Testing ten moments of four fermion modes

The c are fermion operators, and n = c†c. Does any state have these means?
  (a) ⟨n₂⟩ = 0.66, ⟨n₃⟩ = 0.64, ⟨n₁n₂⟩ = 0.26, ⟨n₁n₃⟩ = 0.04, ⟨n₂n₃⟩ = 0.16, ⟨n₂n₄⟩ = 0.04, ⟨n₃n₄⟩ = 0.04, ⟨c†₂c₃⟩ = 0.14, ⟨n₁c†₂c₃⟩ = −0.22, ⟨c†₁c†₃c₄c₂⟩ = −0.06
  (b) ⟨n₂⟩ = 0.3, ⟨n₃⟩ = 0.7, ⟨n₁n₂⟩ = 0.05, ⟨n₁n₃⟩ = 0.45, ⟨n₂n₃⟩ = 0.05, ⟨n₂n₄⟩ = 0.2, ⟨n₃n₄⟩ = 0.2, ⟨c†₂c₃⟩ = −0.05, ⟨n₁c†₂c₃⟩ = 0.15, ⟨c†₁c†₃c₄c₂⟩ = 0.3
  (c) ⟨n₂⟩ = 0.7, ⟨n₃⟩ = 0.7, ⟨n₁n₂⟩ = 0, ⟨n₁n₃⟩ = 0, ⟨n₂n₃⟩ = 0.25, ⟨n₂n₄⟩ = 0.45, ⟨n₃n₄⟩ = 0.05, ⟨c†₂c₃⟩ = 0.45, ⟨n₁c†₂c₃⟩ = 0, ⟨c†₁c†₃c₄c₂⟩ = 0.3
  (d) ⟨n₂⟩ = 1, ⟨n₃⟩ = 0.15, ⟨n₁n₂⟩ = 0.05, ⟨n₁n₃⟩ = 0.15, ⟨n₂n₃⟩ = 0.05, ⟨n₂n₄⟩ = 0.6, ⟨n₃n₄⟩ = 0.05, ⟨c†₂c₃⟩ = −0.05, ⟨n₁c†₂c₃⟩ = 0.15, ⟨c†₁c†₃c₄c₂⟩ = 0.3

(a) For A = x₁·n₂c₁ + x₂·c†₂c₃c₁ + x₃·n₃c₁ + x₄·c†₃c₄c₂ with real x, every state has ⟨A†A + AA†⟩ = xᵀMx ≥ 0 (the T2 condition). Here Mᵢⱼ is the real part of ⟨Oᵢ†Oⱼ + OⱼOᵢ†⟩, for the operators O in A. The given means are real, so the adjoint of each operator has the same mean:
  M₁₁ = ⟨n₂⟩; M₁₂ = ⟨n₁c†₂c₃⟩; M₁₃ = ⟨n₂n₃⟩; M₁₄ = −⟨c†₁c†₃c₄c₂⟩
  M₂₂ = ⟨n₂⟩ − ⟨n₁n₂⟩ + ⟨n₁n₃⟩ − ⟨n₂n₃⟩; M₂₃ = ⟨c†₂c₃⟩ − ⟨n₁c†₂c₃⟩; M₂₄ = 0
  M₃₃ = ⟨n₃⟩; M₃₄ = ⟨c†₁c†₃c₄c₂⟩
  M₄₄ = ⟨n₃⟩ − ⟨n₂n₃⟩ + ⟨n₂n₄⟩ − ⟨n₃n₄⟩
With the given numbers, M = [[0.66, −0.22, 0.16, 0.06], [−0.22, 0.28, 0.36, 0], [0.16, 0.36, 0.64, −0.06], [0.06, 0, −0.06, 0.48]]. No principal 2 × 2 minor is negative. Completing squares,
  50xᵀMx = (3/8)(x₁ − x₃ + 8x₄)² + (1/14)(−11x₁ + 14x₂ + 18x₃)² + (1/26600)(1261x₁ + 475x₃)² − (34007/950)x₁².

The squared forms are independent, so a negative coefficient makes xᵀMx negative for some x, and no state has these means. For example, A = n₂c₁ − n₃c₁ + 2c†₂c₃c₁ demands 5⟨n₂⟩ + ⟨n₃⟩ − 4⟨c†₂c₃⟩ − 4⟨n₁n₂⟩ + 4⟨n₁n₃⟩ − 6⟨n₂n₃⟩ + 8⟨n₁c†₂c₃⟩ ≥ 0, but 5·0.66 + 0.64 − 4·0.14 − 4·0.26 + 4·0.04 − 6·0.16 + 8·(−0.22) = −0.22.

(b) With the given numbers, M = [[0.3, 0.15, 0.05, −0.3], [0.15, 0.65, −0.2, 0], [0.05, −0.2, 0.7, 0.3], [−0.3, 0, 0.3, 0.65]]. Completing squares,
  20xᵀMx = (1/13)(3x₁ + 13x₂ − 4x₃)² + (1/13)(−6x₁ + 6x₃ + 13x₄)² + (1/429)(33x₁ + 61x₃)² + (569/429)x₃².

No square has a negative coefficient, which proves nothing by itself. But the means are those of |1100⟩ + 3|1010⟩ + |1001⟩ + |0110⟩ + 2|0101⟩ − 2|0011⟩ (created in the order of the modes), of squared norm 20.

(c) With the given numbers, M = [[0.7, 0, 0.25, −0.3], [0, 0.45, 0.45, 0], [0.25, 0.45, 0.7, 0.3], [−0.3, 0, 0.3, 0.85]]. Completing squares,
  20xᵀMx = 9(x₂ + x₃)² + (1/5)(5x₁ + 5x₃ + 6x₄)² + (3x₁ − 4x₄)² − (31/5)x₄².

No state has these means: A = n₂c₁ − 2n₃c₁ + 2c†₂c₃c₁ + c†₃c₄c₂ demands 5⟨n₂⟩ + 5⟨n₃⟩ − 8⟨c†₂c₃⟩ − 4⟨n₁n₂⟩ + 4⟨n₁n₃⟩ − 9⟨n₂n₃⟩ + ⟨n₂n₄⟩ − ⟨n₃n₄⟩ + 12⟨n₁c†₂c₃⟩ − 6⟨c†₁c†₃c₄c₂⟩ ≥ 0, but 5·0.7 + 5·0.7 − 8·0.45 − 9·0.25 + 0.45 − 0.05 − 6·0.3 = −0.25.

(d) With the given numbers, M = [[1, 0.15, 0.05, −0.3], [0.15, 1.05, −0.2, 0], [0.05, −0.2, 0.15, 0.3], [−0.3, 0, 0.3, 0.65]]. Completing squares,
  20xᵀMx = (1/13)(−6x₁ + 6x₃ + 13x₄)² + (1/39)(49x₁ − 52x₂ + 3x₃)² − (5/87)(−41x₁ + 29x₂)² + (1516/29)x₁².

No state has these means: A = n₂c₁ − 3n₃c₁ − c†₂c₃c₁ + 2c†₃c₄c₂ demands 2⟨n₂⟩ + 13⟨n₃⟩ + 6⟨c†₂c₃⟩ − ⟨n₁n₂⟩ + ⟨n₁n₃⟩ − 11⟨n₂n₃⟩ + 4⟨n₂n₄⟩ − 4⟨n₃n₄⟩ − 8⟨n₁c†₂c₃⟩ − 16⟨c†₁c†₃c₄c₂⟩ ≥ 0, but 2 + 13·0.15 + 6·(−0.05) − 0.05 + 0.15 − 11·0.05 + 4·0.6 − 4·0.05 − 8·0.15 − 16·0.3 = −0.6.